A bulk donor with uniaxial chiral spin–orbit coupling, in a Zeeman field

In effective atomic units, H = ½p² + 0.6(σ_xp_x + σ_yp_y) + σ_zp_z − 0.2σ_z − 1/r, with Pauli matrices σ. Enclose E, the lowest level with J_z = L_z + σ_z/2 = −1/2, in the 3D continuum.

Bounds are rounded outwards (lower ones down, upper ones up). Gaps and percentages come from the printed numbers.

Without the attraction, H₀ has the lowest band ½p² − √((0.6p_x)² + (0.6p_y)² + (p_z − 0.2)²). At its minimum the spin lies along the field, and the energy is E₀ = −1²/2 − 0.2 = −0.7.

Absorbing the coupling into a matrix gauge field costs at most (0.36 + 0.36 + 1)/2, so the diamagnetic inequality gives E ≥ −0.5 − 0.86 − 0.2 = −1.56. Giving 0.245p² to the attraction puts its lowest level in this sector, n = 1, at −0.5/0.49. Then the band of H₀ − 0.245p² starts at −1²/1.02 − 0.2 = −301/255. Together, E ≥ −2.2009. From above, the trial function e^(−λr) with nℓ, m, spin = 1s, 0, ↓ has ⟨H⟩ = 0.5λ² − λ + 0.2, and λ = 1 gives E ≤ −0.3.

To prove E ≥ ε, show that H − ε has no negative eigenvalue. For a share t of the kinetic energy, write H − ε = [t(p² + λ²)/2 − 1/r] + W. The bracket is diagonal in the Sturmians, which are Coulomb functions with the common exponent λ and ⟨1/r⟩ = 1, here times i^ℓ. Its entries are tλn − 1, with n = radial nodes + ℓ + 1, so only the first few are negative. If W ≥ 0, then W ≥ WP(PWP)⁻¹PW for any projector P (Aronszajn), and with P on a few Sturmians that leaves a finite matrix. For one function φ, with w = ⟨s, Wφ⟩ on each Sturmian s, the determinant changes sign, so that one negative eigenvalue is lifted, if ⟨φ, Wφ⟩ + Σw²/(tλn − 1) < 0. Sturmians left out of a table have w = 0.

Take t = 0.36, λ = 1.8 and ε = −1.57. Then the band of H₀ − 0.18p² starts at −1²/1.28 − 0.2 = −0.98125. That is at least ε + tλ²/2 = −0.9868, so W ≥ 0. For the single Sturmian φ with nℓ, m, spin = 1s, 0, ↓,
  Wφ = [1.152/r − 0.05 + 0.6(σ_xp_x + σ_yp_y) + σ_zp_z − 0.2σ_z]φ.
The table has each operator's element between s and φ at λ = 1. By scaling, w is their sum with the weights −0.05/1.8 ≈ −0.027778, 0.6, 1 and −0.2/1.8 ≈ −0.11111, plus 1.152 for s = φ.
s (nℓ, m, spin) | overlap | σ_xp_x + σ_yp_y | σ_zp_z | σ_z | w | tλn − 1 | w²/(tλn − 1)
1s, 0, ↓ | 1 | 0 | 0 | −1 | 1.235 | −0.352 | −4.333
2s, 0, ↓ | −√2/2 | 0 | 0 | √2/2 | −0.05892 | 0.296 | 0.012
2p, 0, ↓ | 0 | 0 | −√2/2 | 0 | −0.7071 | 0.296 | 1.689
2p, −1, ↑ | 0 | 1 | 0 | 0 | 0.6000 | 0.296 | 1.216
The last column and ⟨φ, Wφ⟩ = 1.235 add up to −0.18 < 0. That lifts the bracket's only negative entry, so E ≥ −1.57.

Now P takes all Sturmians with n ≤ N. The upper bound is Rayleigh–Ritz's in the same shells, with its own λ, and both are checked in interval arithmetic.
N | functions | λ | t | lower | upper | gap/binding | seconds, given λ
1 | 1 | 1.7 | 0.38 | −1.56 | −0.30 | 4.4 | 0.009
2 | 4 | 1.5 | 0.28 | −1.24 | −0.924 | 1.1 | 0.009
3 | 9 | 1.5 | 0.22 | −1.09 | −0.963 | 0.44 | 0.01
5 | 25 | 1.2 | 0.216 | −0.9941 | −0.9854 | 0.030 | 0.01
7 | 49 | 1.2 | 0.21 | −0.98772 | −0.98724 | 0.0017 | 0.01
10 | 100 | 1.2 | 0.21 | −0.9874218 | −0.9874134 | 2.9e-5 | 0.02
14 | 196 | 1.2 | 0.21 | −0.987417424 | −0.987417386 | 1.3e-7 | 0.04
The binding energy obeys 0.287417386 ≤ E₀ − E ≤ 0.287417424, and relative gaps use its lower end. The earlier lower bounds fall short of the best upper one by 199% (diamagnetic inequality), 422% (shared kinetic energy) and 203% (one-function projection).

Perturbation theory from −1/2 adds 0.2 at first order, and −0.86 (ℓ = 1) at second order. Its total, −1.160, is below the best lower bound by 60% of the binding energy.

Keeping only the lowest angular momenta, at N = 10 and the same λ, with t searched afresh:
max ℓ | its weight in ψ at N = 14 (uncertified) | lower | upper
0 | 0.5235 | −1.65 | −0.30
1 | 0.3843 | −1.19 | −0.951
2 | 0.0528 | −1.078 | −0.969
3 | 0.0306 | −1.002 | −0.9844
4 | 0.0059 | −0.9915 | −0.9860

The best Ritz function's moments (uncertified), with the first trial's in brackets, are ⟨1/r⟩ ≈ 1.07 (1.00), ⟨r⟩ ≈ 1.43 (1.50), ⟨σ_xp_x + σ_yp_y⟩ ≈ −0.631 (0), ⟨σ_zp_z⟩ ≈ −0.670 (0) and ⟨σ_z⟩ ≈ −0.362 (−1.00).

Varying the Zeeman field:
Zeeman field | E₀ | binding at least | at most
0 | −0.5 | 0.62303 | 0.62304
0.1 | −0.6 | 0.44533 | 0.44534
0.2 | −0.7 | 0.28741 | 0.28742
0.4 | −0.9 | 0.17446 | 0.17447
0.8 | −1.3 | 0.15357 | 0.15358

The sector's lowest level of H + gσ_z is concave in g, and its slope is the mean ⟨σ_z⟩. So the chords between lower bounds at ±g and E ≤ −0.987417386 enclose that mean.
g | lower at g | lower at −g | mean ≥ | ≤
0.06 | −1.018321954 | −0.981442750 | −0.52 | −0.09
0.006 | −0.989709399 | −0.985368727 | −0.383 | −0.341
0.0006 | −0.987636033 | −0.987201247 | −0.3645 | −0.3602